The third light-hole miniband of a GaAs/AlGaAs superlattice with eight layers in 22 nm

At zero in-plane momentum, a light hole's envelope u(z) has H = −(d/dz) p (d/dz) + V, with p = (38.1/m) meV nm² for a relative mass m. These model layers repeat without end:

layer | material | d (nm) | V (meV) | m
1 | Al0.3Ga0.7As | 2 | 150 | 0.12
2 | GaAs | 4 | 0 | 0.09
3 | Al0.3Ga0.7As | 1 | 150 | 0.12
4 | GaAs | 3.5 | 0 | 0.09
5 | Al0.3Ga0.7As | 1.5 | 150 | 0.12
6 | GaAs | 5 | 0 | 0.09
7 | Al0.3Ga0.7As | 1 | 150 | 0.12
8 | GaAs | 4 | 0 | 0.09

Enclose miniband 3 for all Bloch vectors, in meV.

All bounds are rounded outwards (lower ones down, upper ones up). Widths, gaps and percentages come from the printed bounds.

A free (Neumann) cut lets u jump, so it can only lower the levels. A hard (Dirichlet) one forces u = 0, and can only raise them. Neither leaves any dependence on the Bloch vector. Cutting all eight interfaces leaves boxes with levels V + p(jπ/d)², from j = 0 if free and j = 1 if hard. Here p ≈ 317.5, 423.33, 317.5, 423.33, 317.5, 423.33, 317.5, 423.33 and pπ²/d² ≈ 783.4, 261.1, 3134, 341.1, 1393, 167.1, 3134, 261.1. Rounded outwards, the free levels start 0, 0, 0, 0 and the hard ones 168, 262, 262, 342.

Cutting through the middles of layers 1, 3, 5 and 7 leaves four wells.

between layers | lowest free levels ≥ | lowest hard levels ≤
1 and 3 | 34.4, 210.9 | 125.7, 514.2
3 and 5 | 35.2 | 164.9
5 and 7 | 25.4, 161.3 | 97.6, 395.3
7 and 1 | 34.4, 210.9 | 125.7, 514.2

Sorted, these put miniband 3 in [34.4, 125.7] and miniband 4 above 35.2, which doesn't separate them.

Each level is certified by a count. A layer's solution with end values u and w gives ⟨H − E⟩ = a(u² + w²) − 2buw, where q = √(|E − V|/p), a = pq cot qd and b = pq/sin qd (hyperbolic if E < V). Adding these forms gives an exact Schur complement, a cyclic matrix in which neighbouring interfaces couple by −b (the last by +b if u is antiperiodic). So the levels below E number Σ ⌊qd/π⌋, over layers with E > V, plus that matrix's negative pivots (Wittrick–Williams).

By Floquet theory the bottom of miniband 3 is the third periodic level. At E = 70, with p and q unrounded in the later columns:

layer | E − V | q | qd | a | b
1 | −80 | 0.5020 | 1.004 | 208.81 | 134.92
2 | 70 | 0.4066 | 1.627 | −9.61 | 172.41
3 | −80 | 0.5020 | 0.502 | 343.73 | 304.55
4 | 70 | 0.4066 | 1.423 | 25.59 | 174.03
5 | −80 | 0.5020 | 0.753 | 250.23 | 192.91
6 | 70 | 0.4066 | 2.033 | −85.80 | 192.34
7 | −80 | 0.5020 | 0.502 | 343.73 | 304.55
8 | 70 | 0.4066 | 1.627 | −9.61 | 172.41

From the interface before layer 1, the diagonal is 199.20, 199.20, 334.12, 369.32, 275.82, 164.43, 257.93, 334.12 and the corner entry −172.41. These rounded entries have pivots 199, 108, 58.4, −1218, 301, 40.7, −652, 0.47, of the same signs as the exact ones, so the count is 0 + 2 = 2 and the bottom is above 70.

The top of miniband 3 is the third antiperiodic level. At E = 92.3:

layer | E − V | q | qd | a | b
1 | −57.7 | 0.4263 | 0.853 | 195.47 | 141.03
2 | 92.3 | 0.4669 | 1.868 | −60.49 | 206.72
3 | −57.7 | 0.4263 | 0.426 | 336.50 | 308.08
4 | 92.3 | 0.4669 | 1.634 | −12.57 | 198.07
5 | −57.7 | 0.4263 | 0.639 | 239.76 | 197.90
6 | 92.3 | 0.4669 | 2.335 | −189.35 | 273.73
7 | −57.7 | 0.4263 | 0.426 | 336.50 | 308.08
8 | 92.3 | 0.4669 | 1.868 | −60.49 | 206.72

From the interface before layer 1, the diagonal is 134.98, 134.98, 276.01, 323.93, 227.19, 50.41, 147.15, 276.01 and the corner entry 206.72. These rounded entries have pivots 135, −12.4, 3730, 298, 95.8, −359, 356, −1.8, of the same signs as the exact ones, so the count is 0 + 3 = 3 and the top is below 92.3.

Bisecting on the same count gives the levels for each choice of cut:

cut at | bottom ≥ | top ≤ | excess over the last row's width | time
every interface | 0 | 262 | 1079% | –
every barrier | 34.4 | 125.7 | 311% | 0.6 s
middle of layer 1 only | 68.5 | 94.9 | 19% | 0.1 s on average
middle of layer 2 only | 60.2 | 97.0 | 66% | –
middle of layer 3 only | 57.1 | 104.0 | 111% | –
middle of layer 4 only | 65.9 | 92.8 | 21% | –
middle of layer 5 only | 70.0 | 96.0 | 17% | –
middle of layer 6 only | 59.1 | 103.6 | 100% | –
middle of layer 7 only | 56.5 | 95.5 | 75% | –
middle of layer 8 only | 66.4 | 106.5 | 80% | –
no cut | 70.01 | 92.24 | – | 0.1 s

The free cut in layer 7 loses about 14 at the bottom. Adding γu² just after it and subtracting γu² just before it changes nothing in the uncut crystal, but makes the bound 67.86 at γ = 220, 70.01 at γ = 450 and 69.03 at γ = 900 meV nm. These γ are chosen from the uncut crystal's edge state, as about half, once and twice its p(du/dz)/u ≈ 449 there.

With no cut, the bottom is also at most 70.02 and the top at least 92.23, so the width lies in [22.21, 22.23]. Miniband 2 ends in [55.59, 55.60], so the gap below lies in [14.41, 14.43]. Miniband 4 starts in [106.45, 106.46], so the gap above lies in [14.21, 14.23].